Ground-state phase diagram of the Ising model on the Lieb lattice

The infinite Lieb lattice consists of the integer points (x, y) with no odd coordinate (type A) or one (type B), with metric R² = x² + y². Each site has a spin σ = ±1, and H = Σ J σᵢσⱼ, counting each pair once, with couplings labelled by symmetry class.

class | R² | example | pairs per site
1 | 1 | (0,0) to (1,0), A–B | 4/3
3′ | 4 | (−1,0) to (1,0), B–B, a site at its midpoint | 2/3
3″ | 4 | (0,1) to (2,1), B–B, no site at its midpoint | 2/3

Bound the ground-state energy per site, E₀, for all real J₁, J₃′ and J₃″.

With spatial averages C = ⟨σᵢσⱼ⟩, the energy per site is E = (4/3)J₁C₁ + (2/3)J₃′C₃′ + (2/3)J₃″C₃″. An inequality that holds in every state of a small cluster can be averaged over all the cluster's symmetry images. That makes it a linear constraint on these moments in any configuration, periodic or not. Below, a, b, c, … are the values on a cluster's sites, in order, and brackets give the classes of their pairs.

On the straight row a (−1,0), b (0,0), c (1,0) [ab, bc in class 1; ac in 3′], ⟨(a−b+c)²⟩ = 3 − 4C₁ + 2C₃′ ≥ 1, as the sum is odd, so L₁ = 1 − 2C₁ + C₃′ ≥ 0.
On the sites of L₁, (a+b+c)² ≥ 1 gives L₂ = 1 + 2C₁ + C₃′ ≥ 0.
On the 5-site cluster a (2,0), b (1,0), c (0,0), d (0,1), e (2,1) [ab, bc, cd, ea in 1; de in 3″], one of a = b, b = c, c = d, d ≠ e, e = a must fail. Their failure rates obey 4(1 − C₁)/2 + (1 + C₃″)/2 ≥ 1, or L₃ = 3 − 4C₁ + C₃″ ≥ 0.
On the sites of L₃, one of a ≠ b, b ≠ c, c ≠ d, d ≠ e, e ≠ a must fail. Their failure rates obey 4(1 + C₁)/2 + (1 + C₃″)/2 ≥ 1, or L₄ = 3 + 4C₁ + C₃″ ≥ 0.

These, with the obvious 1 − C₃′ ≥ 0, 1 + C₃″ ≥ 0 and 1 − C₃″ ≥ 0, enclose a polytope with 8 vertices. As E is linear, its least value at a vertex bounds E₀ from below.

vertex | k with Lₖ = 0 | C₁ | C₃′ | C₃″ | E
I | 1, 3 | 1 | 1 | 1 | (4J₁ + 2J₃′ + 2J₃″)/3
II | 2, 4 | −1 | 1 | 1 | (2J₃′ + 2J₃″ − 4J₁)/3
III | 1, 2 | 0 | −1 | −1 | (−2J₃′ − 2J₃″)/3
IV | 3 | 1/2 | 1 | −1 | (2J₁ + 2J₃′ − 2J₃″)/3
V | 1, 3 | 1/2 | 0 | −1 | (2J₁ − 2J₃″)/3
VI | 1, 2 | 0 | −1 | 1 | (2J₃″ − 2J₃′)/3
VII | 4 | −1/2 | 1 | −1 | (2J₃′ − 2J₁ − 2J₃″)/3
VIII | 2, 4 | −1/2 | 0 | −1 | (−2J₁ − 2J₃″)/3

Periodic structures realize these:
I: σ = +1 everywhere.
II: σ = +1 on type A and σ = −1 on type B.
III: σ = −1 only where x + y ≡ 0, 1 mod 4 (6-site √2×√2 cell).
IV: σ = −1 only at (0,0), (1,0), (3,0), (0,1), (0,3), with periods (4,0), (0,4) (12-site 2×2 cell).
V: σ = −1 only at (0,0), (1,0), (0,1), (0,2), (3,2), (0,3), with periods (4,0), (0,4) (12-site 2×2 cell).
VI: σ = −1 only at (0,0), (1,0), (0,1), (2,1), (1,2), with periods (4,0), (0,4) (12-site 2×2 cell).
VII: σ = −1 only at (0,0), (1,0), (3,0), (2,1), (0,2), (2,3), with periods (4,0), (0,4) (12-site 2×2 cell).
VIII: σ = −1 only at (0,0), (2,0), (0,1), (1,2), (3,2), (2,3), with periods (4,0), (0,4) (12-site 2×2 cell).

As all 8 are realized, the bound is always exact. A realized vertex is a ground state wherever no adjacent vertex (in brackets) is lower, for example:
II: J₁ ≥ 0 (I), J₁ ≥ J₃′ (VI), J₁ ≥ 2J₃″ (VII), J₁ ≥ J₃′ + 2J₃″ (VIII).
III: J₁ + J₃′ ≥ 0 (V), J₃″ ≥ 0 (VI), J₃′ ≥ J₁ (VIII).
IV: J₁ + 2J₃″ ≥ 0 (I), J₃′ ≤ 0 (V), J₁ ≤ 0 (VII).
V: J₁ + J₃′ + 2J₃″ ≥ 0 (I), J₁ + J₃′ ≤ 0 (III), J₃′ ≥ 0 (IV).
VI: J₁ + J₃′ ≥ 0 (I), J₃′ ≥ J₁ (II), J₃″ ≤ 0 (III).
VII: 2J₃″ ≥ J₁ (II), J₁ ≥ 0 (IV), J₃′ ≤ 0 (VIII).
VIII: J₃′ + 2J₃″ ≥ J₁ (II), J₁ ≥ J₃′ (III), J₃′ ≥ 0 (VII).

The last table starts from the box in which each moment has its own range, and admits the Lₖ by cluster size. It counts the region's vertices and those that a structure realizes. The searches whose results were kept took 0.2 s.

inequalities | vertices | realized | relative volume
none | 8 | 2 | 2.18
up to 3 sites | 6 | 4 | 1.09
up to 5 sites | 8 | 8 | 1.00